# Anderson's bound from overlapping clusters, with boundary terms: one B–C π bond and one B–S σ bond of the anion [CH-]=BS

The anion CH₂BS⁻ (SMILES [CH-]=BS). Bond lengths in Å: C–B 1.31; B–S 1.87. We keep 4 electrons in 4 atom-centred combinations of RHF/cc-pVDZ orbitals, and freeze the other 26. They are 1 = sp(B→S), 2 = sp(S→B), 3 = p(C), 4 = p(B). Only the Coulomb integrals (pp|qq) and the larger exchange integrals (pq|pq) are kept, and the mean field of the others is included in h. Off-diagonal elements of h that are smaller than 30 millihartree are dropped.

H = Σ h_pq E_pq + ½ Σ (pq|rs) (E_pq E_rs − δ_qr E_ps), where E_pq = a†_p↑ a_q↑ + a†_p↓ a_q↓. It is defined by these rounded integrals, in units of 5 millihartree, with h_pq = h_qp and (pq|rs) = (qp|rs) = (rs|pq). Any others are zero.
h11 = −258, h22 = −251, h33 = −168, h44 = −201, h12 = −67, h34 = −33
(11|11) = 130, (11|22) = 83, (11|33) = 55, (11|44) = 97, (22|22) = 125, (22|33) = 37, (22|44) = 60, (33|33) = 120, (33|44) = 63, (44|44) = 97
(14|14) = 13

Proved bounds are rounded outwards, and the gaps between them come from the printed numbers. Means, estimates and other approximate numbers below are rounded one at a time, so a list of them can miss its exact total in the last digit, and one that shows as zero may just be small. The bounds and gains that are used to compare choices come from unrounded coefficients, so a proof with rounded ones can differ from them. Choices that are combined are tuned again together, so their gains do not simply add.

The aim is to bound the lowest energy E of 4 electrons from below. If H is a sum of terms H_c on small clusters, and each has the lowest level e_c, then every H_c − e_c is a sum of squares, and E ≥ Σ e_c. Let z1 = E_11 − 1 be the excess of electrons in orbital 1, S1 its spin, T12 = E_12 + E_21 a hop and P12 = (E_12² + E_21²)/2 a pair hop, and so on.

## A trial state

For an upper bound use a Gutzwiller state ψ. Start from the determinant with these molecular orbitals, given as unnormalized combinations of orbitals 1 to 4:
two electrons in each of (3, 4, 0, 0) and (0, 0, 10, 9)
Expand it in occupations of the original orbitals, and multiply each term by g_p for every doubly occupied p, with g = (0.85, 0.85, 0.7, 0.7).
Summing exactly over its determinants gives ⟨z⟩ ≈ (−0.24, 0.24, 0.07, −0.07) and E ≤ −655.64.

## Making H short-ranged

Choose a few clusters so that every hop and exchange integral lies in one, preferring those whose couplings are strong and share an orbital: A = {1, 2, 4} and B = {1, 3, 4}. We allow at most four clusters of three orbitals, and stop sooner if an extra one would add little in that respect.
In terms of the z, H has the constant −489.5, the linear terms 35.5 z1 − 8.5 z2 + 47 z3 + 61 z4, and the repulsion ½ Σ J_pq z_p z_q, with J_pq = (pp|qq) − ½ (pq|pq) for p ≠ q and J_pp = (pp|pp). An exchange integral also contributes (pq|pq)(P_pq − 2 S_p·S_q). The repulsion reaches beyond the clusters, so split it into a part that fits inside them and a long-ranged part W(z) that is a sum of squares when the charges add up to zero. The more is kept inside, the less is lost with W. Tuned numerically for clusters that share each term equally, and rounded, the part inside is
0.3 z1² − 11.9 z2² + 63.5 z3² + 15.9 z4² − 55.8 z1 z2 + 22.8 z1 z3 + 24.5 z1 z4 − 10.6 z2 z4 + 34.1 z3 z4
Exact elimination shows that the rest, W, is nonnegative for charges that add up to zero. So W(z − m) ≥ 0 for m = (−0.2, 0.2, 0.1, −0.1), which is near ⟨z⟩ and has the same sum as z. Dropping that square leaves W(z) − W(z − m), which has at most a constant and terms that are linear in z. Since Σ z = 0, we can also take a tuned chemical potential μ = 34.3 from every linear term and put it in the constant, which matters because the number of electrons in a cluster is not fixed. Then
H ≥ −489.518 − 0.3 z1 − 44.16 z2 + 10.07 z3 + 23.99 z4 + 0.3 z1² − 11.9 z2² + 63.5 z3² + 15.9 z4² − 55.8 z1 z2 + 22.8 z1 z3 + 24.5 z1 z4 − 10.6 z2 z4 + 34.1 z3 z4 − 67 T12 − 26 S1·S4 + 13 P14 − 33 T34

## Equal shares

Divide each term about equally among the clusters that contain it:
HA = −0.1 z1 − 44.16 z2 + 12 z4 + 0.1 z1² − 11.9 z2² + 8 z4² − 55.8 z1 z2 − 67 T12 + 12.3 z1 z4 − 13 S1·S4 + 6.5 P14 − 10.6 z2 z4
HB = −0.2 z1 + 10.07 z3 + 11.99 z4 + 0.2 z1² + 63.5 z3² + 7.9 z4² + 22.8 z1 z3 + 12.2 z1 z4 − 13 S1·S4 + 6.5 P14 + 34.1 z3 z4 − 33 T34

| cluster | lowest level, rounded down, with its three best numbers of electrons |
| --- | --- |
| A | −119.04 with 2 (singlet); −119.06 with 3 (doublet); −119.02 with 4 (singlet) |
| B | −50.25 with 2 (singlet); −50.31 with 3 (doublet); −50.3 with 4 (singlet) |

So E ≥ −489.518 − 119.06 − 50.31 = −658.888.

## Where the clusters disagree

The bound can be low because we dropped a square, or because the separate ground states of the clusters fail to fit together into one state of all the electrons. To fit, they must at least agree about the orbitals that they share. We compare seven types of operator on those orbitals: charges, squared charges, products of charges, hops, spin couplings, pair hops and hops times charges, by which we mean (z_p + z_q) T_pq. Here are the means in those ground states, for up to three operators of each type, on which they differ most.

| operator | in each cluster | in ψ |
| --- | --- | --- |
| z1 | −0.23 in A, 0.00 in B | −0.24 |
| z1² | 0.46 in A, 0.00 in B | 0.46 |
| z4² | 0.00 in A, 0.36 in B | 0.33 |
| S1·S4 | 0.02 in A, 0.05 in B | 0.00 |

Adding x times an operator to one cluster and taking it from another leaves the sum unchanged. To first order it raises the bound by x times the difference of the means, so it should be added where its mean is larger. But that holds only until another level of a cluster becomes its lowest, which can be almost at once, as tuning μ tends to leave two levels nearly tied. So the means are only a guide. Even operators that aren't in H can be moved.

Here is the bound when some types of operator may be moved in the best way, with μ and the split of the repulsion tuned again each time (computed, not proved). With exactly equal shares it is about −658.73, and all the types together would give about −656.07. To find which of them matter, add them one at a time, best first. Stop at four, or once all the rest would gain less than 1 millihartree or 8% of the remaining gap to the upper bound. Besides rounding, two things can make a proof fall short of these bounds: its tuning favours small coefficients, and leaves W a safety margin.

Alone: charges, −656.12; squared charges, −658.70; products of charges, −658.73; hops, −658.73; spin couplings, −658.69; pair hops, −658.73; hops times charges, −658.73. Take the charges.

## A second bound

Tuned again for that choice, and rounded, the part inside is
−0.4 z1² + 19.7 z2² + 43.3 z3² + 0.3 z4² − 25.2 z1 z2 − 4.6 z1 z3 − 0.5 z1 z4 − 8.4 z2 z4 − 1.8 z3 z4
Exact elimination shows that the new W is also nonnegative for charges that add up to zero. With the same m, and μ = 27.6,
H ≥ −489.501 + 0.24 z1 − 43.76 z2 + 11.74 z3 + 25.72 z4 − 0.4 z1² + 19.7 z2² + 43.3 z3² + 0.3 z4² − 25.2 z1 z2 − 4.6 z1 z3 − 0.5 z1 z4 − 8.4 z2 z4 − 1.8 z3 z4 − 67 T12 − 26 S1·S4 + 13 P14 − 33 T34

Letting the charges move, and rounding, gives
HA = −0.2 z1 − 43.76 z2 + 1.9 z4 − 0.2 z1² + 19.7 z2² + 0.1 z4² − 25.2 z1 z2 − 67 T12 − 0.3 z1 z4 − 13 S1·S4 + 6.5 P14 − 8.4 z2 z4
HB = 0.44 z1 + 11.74 z3 + 23.82 z4 − 0.2 z1² + 43.3 z3² + 0.2 z4² − 4.6 z1 z3 − 0.2 z1 z4 − 13 S1·S4 + 6.5 P14 − 1.8 z3 z4 − 33 T34

| cluster | lowest level, rounded down, with its three best numbers of electrons |
| --- | --- |
| A | −118.65 with 2 (singlet); −118.62 with 3 (doublet); −118.7 with 4 (singlet) |
| B | −48.09 with 2 (singlet); −48.05 with 3 (doublet); −47.97 with 4 (singlet) |

So E ≥ −489.501 − 118.7 − 48.09 = −656.291.

The lower bound is at most 0.66 below the upper bound. Evaluating each nonnegative part in ψ shows where that slack lies.

| part | slack |
| --- | --- |
| the dropped square W(z − m) | 0.03 |
| cluster A, above its lowest level | 0.27 |
| cluster B, above its lowest level | 0.34 |
| rounding of the total and of the rows above | 0.02 |

## Result

So, rounding outwards, −656.30 ≤ E ≤ −655.64 is proved for this Hamiltonian. The window is 0.66 wide (about 3.3 millihartree). Diagonalizing in floating point gives E ≈ −656.07, which isn't part of the proof.

# The same method for one B–C π bond and one B–S σ bond of the anion [CH-]=BS with its B–S bond stretched to 2.55 Å

The anion CH₂BS⁻ (SMILES [CH-]=BS), with its B–S bond stretched from 1.87 to 2.55 Å. Bond lengths in Å: C–B 1.31. We keep 4 electrons in 4 atom-centred combinations of RHF/cc-pVDZ orbitals, and freeze the other 26. They are 1 = sp(B→S), 2 = sp(S→B), 3 = p(C), 4 = p(B). Only the Coulomb integrals (pp|qq) and the larger exchange integrals (pq|pq) are kept, and the mean field of the others is included in h. Off-diagonal elements of h that are smaller than 30 millihartree are dropped.

H = Σ h_pq E_pq + ½ Σ (pq|rs) (E_pq E_rs − δ_qr E_ps), where E_pq = a†_p↑ a_q↑ + a†_p↓ a_q↓. It is defined by these rounded integrals, in units of 5 millihartree, with h_pq = h_qp and (pq|rs) = (qp|rs) = (rs|pq). Any others are zero.
h11 = −226, h22 = −206, h33 = −164, h44 = −180, h12 = −28, h34 = −31
(11|11) = 120, (11|22) = 62, (11|33) = 53, (11|44) = 92, (22|22) = 106, (22|33) = 30, (22|44) = 46, (33|33) = 121, (33|44) = 64, (44|44) = 97
(14|14) = 11

The aim is to bound the lowest energy E of 4 electrons from below.

## A trial state

For an upper bound use a Gutzwiller state ψ. Start from the determinant with these molecular orbitals, given as unnormalized combinations of orbitals 1 to 4:
two electrons in each of (3, 5, 0, 0) and (0, 0, 5, 4)
Expand it in occupations of the original orbitals, and multiply each term by g_p for every doubly occupied p, with g = (0.7, 0.7, 0.7, 0.7).
Summing exactly over its determinants gives ⟨z⟩ ≈ (−0.33, 0.33, 0.15, −0.15) and E ≤ −523.79.

## Making H short-ranged

Choose a few clusters so that every hop and exchange integral lies in one, preferring those whose couplings are strong and share an orbital: A = {1, 2, 4} and B = {1, 3, 4}. We allow at most four clusters of three orbitals, and stop sooner if an extra one would add little in that respect.
In terms of the z, H has the constant −434.5, the linear terms 35.5 z1 − 15 z2 + 43.5 z3 + 65 z4, and the repulsion ½ Σ J_pq z_p z_q, with J_pq = (pp|qq) − ½ (pq|pq) for p ≠ q and J_pp = (pp|pp). An exchange integral also contributes (pq|pq)(P_pq − 2 S_p·S_q). The repulsion reaches beyond the clusters, so split it into a part that fits inside them and a long-ranged part W(z) that is a sum of squares when the charges add up to zero. Tuned numerically for clusters that share each term equally, and rounded, the part inside is
4.3 z1² + 21.9 z2² + 61.5 z3² + 25 z4² − 24.8 z1 z2 − 1.6 z1 z3 + 7.3 z1 z4 − 8.6 z2 z4 + 41.6 z3 z4
Exact elimination shows that the rest, W, is nonnegative for charges that add up to zero. So W(z − m) ≥ 0 for m = (−0.3, 0.3, 0.1, −0.1), which is near ⟨z⟩ and has the same sum as z. Dropping that square leaves W(z) − W(z − m), which has at most a constant and terms that are linear in z. Since Σ z = 0, we can also take a tuned chemical potential μ = 21.9 from every linear term and put it in the constant, which matters because the number of electrons in a cluster is not fixed. Then
H ≥ −434.501 + 3.76 z1 − 46.74 z2 + 11.78 z3 + 33.26 z4 + 4.3 z1² + 21.9 z2² + 61.5 z3² + 25 z4² − 24.8 z1 z2 − 1.6 z1 z3 + 7.3 z1 z4 − 8.6 z2 z4 + 41.6 z3 z4 − 28 T12 − 22 S1·S4 + 11 P14 − 31 T34

## Equal shares

Divide each term about equally among the clusters that contain it:
HA = 1.9 z1 − 46.74 z2 + 16.6 z4 + 2.1 z1² + 21.9 z2² + 12.5 z4² − 24.8 z1 z2 − 28 T12 + 3.6 z1 z4 − 11 S1·S4 + 5.5 P14 − 8.6 z2 z4
HB = 1.86 z1 + 11.78 z3 + 16.66 z4 + 2.2 z1² + 61.5 z3² + 12.5 z4² − 1.6 z1 z3 + 3.7 z1 z4 − 11 S1·S4 + 5.5 P14 + 41.6 z3 z4 − 31 T34

| cluster | lowest level, rounded down, with its three best numbers of electrons |
| --- | --- |
| A | −45.61 with 2 (singlet); −45.64 with 3 (doublet); −45.64 with 5 (doublet) |
| B | −47.59 with 2 (singlet); −48.26 with 3 (doublet); −44.35 with 4 (singlet) |

So E ≥ −434.501 − 45.64 − 48.26 = −528.401.

## Where the clusters disagree

The bound can be low because we dropped a square, or because the separate ground states of the clusters fail to fit together into one state of all the electrons. Here are the means in those ground states, for up to three operators of each type, on which they differ most.

| operator | in each cluster | in ψ |
| --- | --- | --- |
| z1 | 1.00 in A, 0.00 in B | −0.33 |
| z4 | 0.00 in A, −0.04 in B | −0.15 |
| z1² | 1.00 in A, 0.00 in B | 0.43 |
| z4² | 0.00 in A, 0.37 in B | 0.35 |
| S1·S4 | 0.00 in A, 0.05 in B | 0.00 |

Here is the bound when some types of operator may be moved in the best way, with μ and the split of the repulsion tuned again each time (computed, not proved). With exactly equal shares it is about −528.32, and all the types together would give about −524.47.

Alone: charges, −524.63; squared charges, −526.20; products of charges, −527.23; hops, −528.32; spin couplings, −528.23; pair hops, −528.30; hops times charges, −528.32. Take the charges.

## A second bound

Tuned again for that choice, and rounded, the part inside is
0.8 z1² + 31.8 z2² + 37.1 z3² + 0.9 z4² − 18.3 z1 z2 − 13 z1 z3 − 2.9 z1 z4 − 7.4 z2 z4 − 6.9 z3 z4
Exact elimination shows that the new W is also nonnegative for charges that add up to zero. With the same m, and μ = 22.2,
H ≥ −434.51 − 0.47 z1 − 50.91 z2 + 8.09 z3 + 29.57 z4 + 0.8 z1² + 31.8 z2² + 37.1 z3² + 0.9 z4² − 18.3 z1 z2 − 13 z1 z3 − 2.9 z1 z4 − 7.4 z2 z4 − 6.9 z3 z4 − 28 T12 − 22 S1·S4 + 11 P14 − 31 T34

Letting the charges move, and rounding, gives
HA = −2.2 z1 − 50.91 z2 + 2.7 z4 + 0.4 z1² + 31.8 z2² + 0.5 z4² − 18.3 z1 z2 − 28 T12 − 1.4 z1 z4 − 11 S1·S4 + 5.5 P14 − 7.4 z2 z4
HB = 1.73 z1 + 8.09 z3 + 26.87 z4 + 0.4 z1² + 37.1 z3² + 0.4 z4² − 13 z1 z3 − 1.5 z1 z4 − 11 S1·S4 + 5.5 P14 − 6.9 z3 z4 − 31 T34

| cluster | lowest level, rounded down, with its three best numbers of electrons |
| --- | --- |
| A | −44.85 with 2 (singlet); −44.91 with 3 (doublet); −44.89 with 4 (singlet) |
| B | −45.32 with 1 (doublet); −45.26 with 2 (singlet); −45.28 with 3 (doublet) |

So E ≥ −434.51 − 44.91 − 45.32 = −524.74.

The lower bound is at most 0.95 below the upper bound.

| part | slack |
| --- | --- |
| the dropped square W(z − m) | 0.07 |
| cluster A, above its lowest level | 0.38 |
| cluster B, above its lowest level | 0.50 |

## Result

So −524.74 ≤ E ≤ −523.79 is proved for this Hamiltonian. The window is 0.95 wide (about 4.8 millihartree). Diagonalizing in floating point gives E ≈ −524.47, which isn't part of the proof.

# The same method for 4 electrons in 4 orbitals of the anion [CH-]=BS with its B–S bond stretched to 4.50 Å

The anion CH₂BS⁻ (SMILES [CH-]=BS), with its B–S bond stretched from 1.87 to 4.50 Å. Bond lengths in Å: C–B 1.31. We keep 4 electrons in 4 atom-centred combinations of RHF/cc-pVDZ orbitals, and freeze the other 26. They are 1 = p(S), 2 = p(C), 3 = p(B), 4 = sp(B). Only the Coulomb integrals (pp|qq) and the larger exchange integrals (pq|pq) are kept, and the mean field of the others is included in h. Off-diagonal elements of h that are smaller than 30 millihartree are dropped.

H = Σ h_pq E_pq + ½ Σ (pq|rs) (E_pq E_rs − δ_qr E_ps), where E_pq = a†_p↑ a_q↑ + a†_p↓ a_q↓. It is defined by these rounded integrals, in units of 5 millihartree, with h_pq = h_qp and (pq|rs) = (qp|rs) = (rs|pq). Any others are zero.
h11 = −145, h22 = −152, h33 = −148, h44 = −174, h14 = 6, h23 = −30
(11|11) = 88, (11|22) = 19, (11|33) = 25, (11|44) = 29, (22|22) = 124, (22|33) = 64, (22|44) = 52, (33|33) = 99, (33|44) = 89, (44|44) = 113
(34|34) = 9

The aim is to bound the lowest energy E of 4 electrons from below.

## A trial state

For an upper bound use a Gutzwiller state ψ. Start from the determinant with these molecular orbitals, given as unnormalized combinations of orbitals 1 to 4:
two electrons in each of (4, 0, 0, −1) and (0, 5, 4, 0)
Expand it in occupations of the original orbitals, and multiply each term by g_p for every doubly occupied p, with g = (0.35, 0.65, 0.7, 0.35).
Summing exactly over its determinants gives ⟨z⟩ ≈ (0.49, 0.12, −0.12, −0.49) and E ≤ −398.24.

## Making H short-ranged

Choose a few clusters so that every hop and exchange integral lies in one, preferring those whose couplings are strong and share an orbital: A = {1, 3, 4} and B = {2, 3, 4}. We allow at most four clusters of three orbitals, and stop sooner if an extra one would add little in that respect.
In terms of the z, H has the constant −345.5, the linear terms −28 z1 + 45 z2 + 75 z3 + 48 z4, and the repulsion ½ Σ J_pq z_p z_q, with J_pq = (pp|qq) − ½ (pq|pq) for p ≠ q and J_pp = (pp|pp). An exchange integral also contributes (pq|pq)(P_pq − 2 S_p·S_q). The repulsion reaches beyond the clusters, so split it into a part that fits inside them and a long-ranged part W(z) that is a sum of squares when the charges add up to zero. Tuned numerically for clusters that share each term equally, and rounded, the part inside is
44 z1² + 43 z2² + 9.9 z3² + 13.5 z4² − 14.6 z1 z3 − 14 z1 z4 + 5.4 z2 z3 − 10 z2 z4 + 1.9 z3 z4
Exact elimination shows that the rest, W, is nonnegative for charges that add up to zero. So W(z − m) ≥ 0 for m = (0.5, 0.1, −0.1, −0.5), which is near ⟨z⟩ and has the same sum as z. Dropping that square leaves W(z) − W(z − m), which has at most a constant and terms that are linear in z. Since Σ z = 0, we can also take a tuned chemical potential μ = 9.9 from every linear term and put it in the constant, which matters because the number of electrons in a cluster is not fixed. Then
H ≥ −345.5 − 61.46 z1 + 11.54 z2 + 41.54 z3 + 14.54 z4 + 44 z1² + 43 z2² + 9.9 z3² + 13.5 z4² − 14.6 z1 z3 − 14 z1 z4 + 5.4 z2 z3 − 10 z2 z4 + 1.9 z3 z4 + 6 T14 − 30 T23 − 18 S3·S4 + 9 P34

## Equal shares

Divide each term about equally among the clusters that contain it:
HA = −61.46 z1 + 20.8 z3 + 7.3 z4 + 44 z1² + 5 z3² + 6.8 z4² − 14.6 z1 z3 − 14 z1 z4 + 6 T14 + 0.9 z3 z4 − 9 S3·S4 + 4.5 P34
HB = 11.54 z2 + 20.74 z3 + 7.24 z4 + 43 z2² + 4.9 z3² + 6.7 z4² + 5.4 z2 z3 − 30 T23 − 10 z2 z4 + z3 z4 − 9 S3·S4 + 4.5 P34

| cluster | lowest level, rounded down, with its three best numbers of electrons |
| --- | --- |
| A | −20.76 with 2 (singlet); −20.7 with 3 (doublet); −20.75 with 4 (triplet) |
| B | −32.3 with 1 (doublet); −43 with 2 (singlet); −42.95 with 3 (doublet) |

So E ≥ −345.5 − 20.76 − 43 = −409.26.

## Where the clusters disagree

The bound can be low because we dropped a square, or because the separate ground states of the clusters fail to fit together into one state of all the electrons. Here are the means in those ground states, for up to three operators of each type, on which they differ most.

| operator | in each cluster | in ψ |
| --- | --- | --- |
| z3 | −1.00 in A, 0.01 in B | −0.12 |
| z4 | −0.20 in A, −1.00 in B | −0.49 |
| z3² | 1.00 in A, 0.33 in B | 0.33 |
| z4² | 0.21 in A, 1.00 in B | 0.50 |
| z3 z4 | 0.20 in A, −0.02 in B | 0.06 |

Here is the bound when some types of operator may be moved in the best way, with μ and the split of the repulsion tuned again each time (computed, not proved). With exactly equal shares it is about −409.19, and all the types together would give about −399.19.

Alone: charges, −399.55; squared charges, −401.53; products of charges, −408.50; hops, −409.19; spin couplings, −409.17; pair hops, −409.18; hops times charges, −409.19. Take the charges.

Adding next: squared charges, −399.32; products of charges, −399.48; hops, −399.55; spin couplings, −399.46; pair hops, −399.54; hops times charges, −399.55. Take the squared charges.

## A second bound

Tuned again for that choice, and rounded, the part inside is
58.1 z1² + 28.8 z2² + 10.1 z3² + 21 z4² − 0.2 z1 z3 + 7.7 z1 z4 − 8.5 z2 z3 − 16.6 z2 z4 + 9.6 z3 z4
Exact elimination shows that the new W is also nonnegative for charges that add up to zero. With the same m, and μ = 11,
H ≥ −345.531 − 64.37 z1 + 8.59 z2 + 38.52 z3 + 11.52 z4 + 58.1 z1² + 28.8 z2² + 10.1 z3² + 21 z4² − 0.2 z1 z3 + 7.7 z1 z4 − 8.5 z2 z3 − 16.6 z2 z4 + 9.6 z3 z4 + 6 T14 − 30 T23 − 18 S3·S4 + 9 P34

Letting the charges and squared charges move, and rounding, gives
HA = −64.37 z1 + 2.9 z3 + 7.2 z4 + 58.1 z1² + 0.1 z3² + 19.4 z4² − 0.2 z1 z3 + 7.7 z1 z4 + 6 T14 + 4.8 z3 z4 − 9 S3·S4 + 4.5 P34
HB = 8.59 z2 + 35.62 z3 + 4.32 z4 + 28.8 z2² + 10 z3² + 1.6 z4² − 8.5 z2 z3 − 30 T23 − 16.6 z2 z4 + 4.8 z3 z4 − 9 S3·S4 + 4.5 P34

| cluster | lowest level, rounded down, with its three best numbers of electrons |
| --- | --- |
| A | −10.13 with 2 (singlet); −10.15 with 3 (doublet); −10.12 with 4 (singlet) |
| B | −43.72 with 1 (doublet); −43.74 with 2 (singlet); −43.71 with 4 (singlet) |

So E ≥ −345.531 − 10.15 − 43.74 = −399.421.

The lower bound is at most 1.19 below the upper bound.

| part | slack |
| --- | --- |
| the dropped square W(z − m) | 0.06 |
| cluster A, above its lowest level | 0.53 |
| cluster B, above its lowest level | 0.59 |
| rounding of the total and of the rows above | 0.01 |

## Result

So, rounding outwards, −399.43 ≤ E ≤ −398.24 is proved for this Hamiltonian. The window is 1.19 wide (about 5.9 millihartree). Diagonalizing in floating point gives E ≈ −399.19, which isn't part of the proof.

# The same method for 6 electrons in 5 orbitals of thioacetone

Thioacetone (C₃H₆S, SMILES CC(C)=S, with its heavy atoms numbered from the left). Its heavy atoms lie in the yz plane. Bond lengths in Å: C2–C3 1.49; C2–S 1.62. We keep 6 electrons in 5 atom-centred combinations of RHF/cc-pVDZ orbitals, and freeze the other 34. They are 1 = sp(C2→C3), 2 = sp(C3→C2), 3 = px(C2), 4 = px(S), 5 = py(S). Only the Coulomb integrals (pp|qq) and the larger exchange integrals (pq|pq) are kept, and the mean field of the others is included in h. Off-diagonal elements of h that are smaller than 30 millihartree are dropped.

H = Σ h_pq E_pq + ½ Σ (pq|rs) (E_pq E_rs − δ_qr E_ps), where E_pq = a†_p↑ a_q↑ + a†_p↓ a_q↓. It is defined by these rounded integrals, in units of 10 millihartree, with h_pq = h_qp and (pq|rs) = (qp|rs) = (rs|pq). Any others are zero.
h11 = −233, h22 = −191, h33 = −212, h44 = −200, h55 = −201, h12 = −46, h15 = −8, h34 = −13
(11|11) = 84, (11|22) = 51, (11|33) = 61, (11|44) = 28, (11|55) = 27, (22|22) = 79, (22|33) = 37, (22|44) = 21, (22|55) = 21, (33|33) = 61, (33|44) = 29, (33|55) = 28, (44|44) = 47, (44|55) = 42, (55|55) = 47
(13|13) = 6, (45|45) = 3

The aim is to bound the lowest energy E of 6 electrons from below.

## A trial state

For an upper bound use a Gutzwiller state ψ. Start from the determinant with these molecular orbitals, given as unnormalized combinations of orbitals 1 to 5:
two electrons in each of (23, 25, 0, 0, 0), (0, 0, 33, 50, 0) and (2, −3, 0, 0, 50)
Expand it in occupations of the original orbitals, and multiply each term by g_p for every doubly occupied p, with g = (0.95, 0.75, 0.65, 0.65, 0.9).
Summing exactly over its determinants gives ⟨z⟩ ≈ (0.03, −0.02, −0.25, 0.25, 0.99) and E ≤ −830.98.

## Making H short-ranged

Choose a few clusters so that every hop and exchange integral lies in one, preferring those whose couplings are strong and share an orbital: A = {1, 2, 3, 5} and B = {1, 3, 4, 5}. We allow at most three clusters of four orbitals, and stop sooner if an extra one would add little in that respect.
In terms of the z, H has the constant −696.5, the linear terms −27 z1 − 21.5 z2 − 29.5 z3 − 58 z4 − 61 z5, and the repulsion ½ Σ J_pq z_p z_q, with J_pq = (pp|qq) − ½ (pq|pq) for p ≠ q and J_pp = (pp|pp). An exchange integral also contributes (pq|pq)(P_pq − 2 S_p·S_q). The repulsion reaches beyond the clusters, so split it into a part that fits inside them and a long-ranged part W(z) that is a sum of squares when the charges add up to zero. Tuned numerically for clusters that share each term equally, and rounded, the part inside is
5.7 z1² + 20.5 z2² + 4 z3² + 6.6 z4² + 13.2 z5² − 4.2 z1 z2 + 6.3 z1 z3 − 10.2 z1 z4 − 9.8 z1 z5 + 2.4 z2 z3 + 1.4 z2 z5 − 14 z3 z4 − 8.7 z3 z5 + 13.9 z4 z5
Exact elimination shows that the rest, W, is nonnegative for charges that add up to zero. So W(z − m) ≥ 0 for m = (0, 0, −0.2, 0.2, 1), which is near ⟨z⟩ and has the same sum as z. Dropping that square leaves W(z) − W(z − m), which has at most a constant and terms that are linear in z. Since Σ z = 1, we can also take a tuned chemical potential μ = −5.5 from every linear term and put it in the constant, which matters because the number of electrons in a cluster is not fixed. Then
H ≥ −710.296 + 12.6 z1 + 0.88 z2 + 10.7 z3 − 27.74 z4 − 36.92 z5 + 5.7 z1² + 20.5 z2² + 4 z3² + 6.6 z4² + 13.2 z5² − 4.2 z1 z2 + 6.3 z1 z3 − 10.2 z1 z4 − 9.8 z1 z5 + 2.4 z2 z3 + 1.4 z2 z5 − 14 z3 z4 − 8.7 z3 z5 + 13.9 z4 z5 − 46 T12 − 12 S1·S3 + 6 P13 − 8 T15 − 13 T34 − 6 S4·S5 + 3 P45

## Equal shares

Divide each term about equally among the clusters that contain it:
HA = 6.3 z1 + 0.88 z2 + 5.3 z3 − 18.5 z5 + 2.9 z1² + 20.5 z2² + 2 z3² + 6.6 z5² − 4.2 z1 z2 − 46 T12 + 3.1 z1 z3 − 6 S1·S3 + 3 P13 − 4.9 z1 z5 − 4 T15 + 2.4 z2 z3 + 1.4 z2 z5 − 4.3 z3 z5
HB = 6.3 z1 + 5.4 z3 − 27.74 z4 − 18.42 z5 + 2.8 z1² + 2 z3² + 6.6 z4² + 6.6 z5² + 3.2 z1 z3 − 6 S1·S3 + 3 P13 − 10.2 z1 z4 − 4.9 z1 z5 − 4 T15 − 14 z3 z4 − 13 T34 − 4.4 z3 z5 + 13.9 z4 z5 − 6 S4·S5 + 3 P45

| cluster | lowest level, rounded down, with its three best numbers of electrons |
| --- | --- |
| A | −90.46 with 4 (singlet); −91.45 with 5 (doublet); −88.39 with 6 (singlet) |
| B | −32.83 with 4 (singlet); −32.85 with 6 (singlet); −32.86 with 8 (singlet) |

So E ≥ −710.296 − 91.45 − 32.86 = −834.606.

## Where the clusters disagree

The bound can be low because we dropped a square, or because the separate ground states of the clusters fail to fit together into one state of all the electrons. Here are the means in those ground states, for up to three operators of each type, on which they differ most.

| operator | in each cluster | in ψ |
| --- | --- | --- |
| z1 | 0.01 in A, 1.00 in B | 0.03 |
| z3 | 0.00 in A, 1.00 in B | −0.25 |
| z1² | 0.43 in A, 1.00 in B | 0.42 |
| z3² | 0.00 in A, 1.00 in B | 0.37 |
| z1 z3 | 0.00 in A, 1.00 in B | −0.01 |
| z1 z5 | 0.00 in A, 1.00 in B | 0.03 |
| T15 | 0.13 in A, 0.00 in B | 0.20 |
| (z1 + z5) T15 | 0.08 in A, 0.00 in B | 0.12 |
| z3 z5 | 0.00 in A, 1.00 in B | −0.25 |

Here is the bound when some types of operator may be moved in the best way, with μ and the split of the repulsion tuned again each time (computed, not proved). With exactly equal shares it is about −834.46, and all the types together would give about −831.33.

Alone: charges, −831.56; squared charges, −831.80; products of charges, −833.03; hops, −831.99; spin couplings, −833.14; pair hops, −833.93; hops times charges, −834.32. Take the charges.

Adding next: squared charges, −831.43; products of charges, −831.46; hops, −831.50; spin couplings, −831.47; pair hops, −831.52; hops times charges, −831.54. Take the squared charges.

Adding next: products of charges, −831.37; hops, −831.40; spin couplings, −831.36; pair hops, −831.42; hops times charges, −831.43. Take the spin couplings.

## A second bound

Tuned again for that choice, and rounded, the part inside is
8.5 z1² + 17.4 z2² + 5.9 z3² + 24.5 z4² + 20 z5² − 4.5 z1 z2 − 4.4 z1 z4 − 9.9 z1 z5 − 9.6 z2 z3 − 4.4 z2 z5 + 5.5 z3 z4 + 0.1 z3 z5 + 38.1 z4 z5
Exact elimination shows that the new W is also nonnegative for charges that add up to zero. With the same m, and μ = 4.7,
H ≥ −690.204 + 0.08 z1 − 5.92 z2 − 11.44 z3 − 65.4 z4 − 63.8 z5 + 8.5 z1² + 17.4 z2² + 5.9 z3² + 24.5 z4² + 20 z5² − 4.5 z1 z2 − 4.4 z1 z4 − 9.9 z1 z5 − 9.6 z2 z3 − 4.4 z2 z5 + 5.5 z3 z4 + 0.1 z3 z5 + 38.1 z4 z5 − 46 T12 − 12 S1·S3 + 6 P13 − 8 T15 − 13 T34 − 6 S4·S5 + 3 P45

Letting the charges, squared charges and spin couplings move, and rounding, gives
HA = −5.5 z1 − 5.92 z2 − 9.9 z5 + 8.3 z1² + 17.4 z2² + 0.3 z3² + 10 z5² − 4.5 z1 z2 − 46 T12 − 9.4 S1·S3 + 3 P13 − 5 z1 z5 − 4 T15 + 2.7 S1·S5 − 9.6 z2 z3 − 4.4 z2 z5 + 0.1 z3 z5 − 0.1 S3·S5
HB = 5.58 z1 − 11.44 z3 − 65.4 z4 − 53.9 z5 + 0.2 z1² + 5.6 z3² + 24.5 z4² + 10 z5² − 2.6 S1·S3 + 3 P13 − 4.4 z1 z4 − 4.9 z1 z5 − 4 T15 − 2.7 S1·S5 + 5.5 z3 z4 − 13 T34 + 0.1 S3·S5 + 38.1 z4 z5 − 6 S4·S5 + 3 P45

| cluster | lowest level, rounded down, with its three best numbers of electrons |
| --- | --- |
| A | −78.57 with 4 (singlet); −78.57 with 5 (doublet); −78.51 with 6 (singlet) |
| B | −62.82 with 4 (singlet); −62.73 with 5 (doublet); −62.67 with 6 (singlet) |

So E ≥ −690.204 − 78.57 − 62.82 = −831.594.

The lower bound is at most 0.62 below the upper bound.

| part | slack |
| --- | --- |
| the dropped square W(z − m) | 0.07 |
| cluster A, above its lowest level | 0.21 |
| cluster B, above its lowest level | 0.32 |
| rounding of the total and of the rows above | 0.02 |

## Result

So, rounding outwards, −831.60 ≤ E ≤ −830.98 is proved for this Hamiltonian. The window is 0.62 wide (about 6.2 millihartree). Diagonalizing in floating point gives E ≈ −831.33, which isn't part of the proof.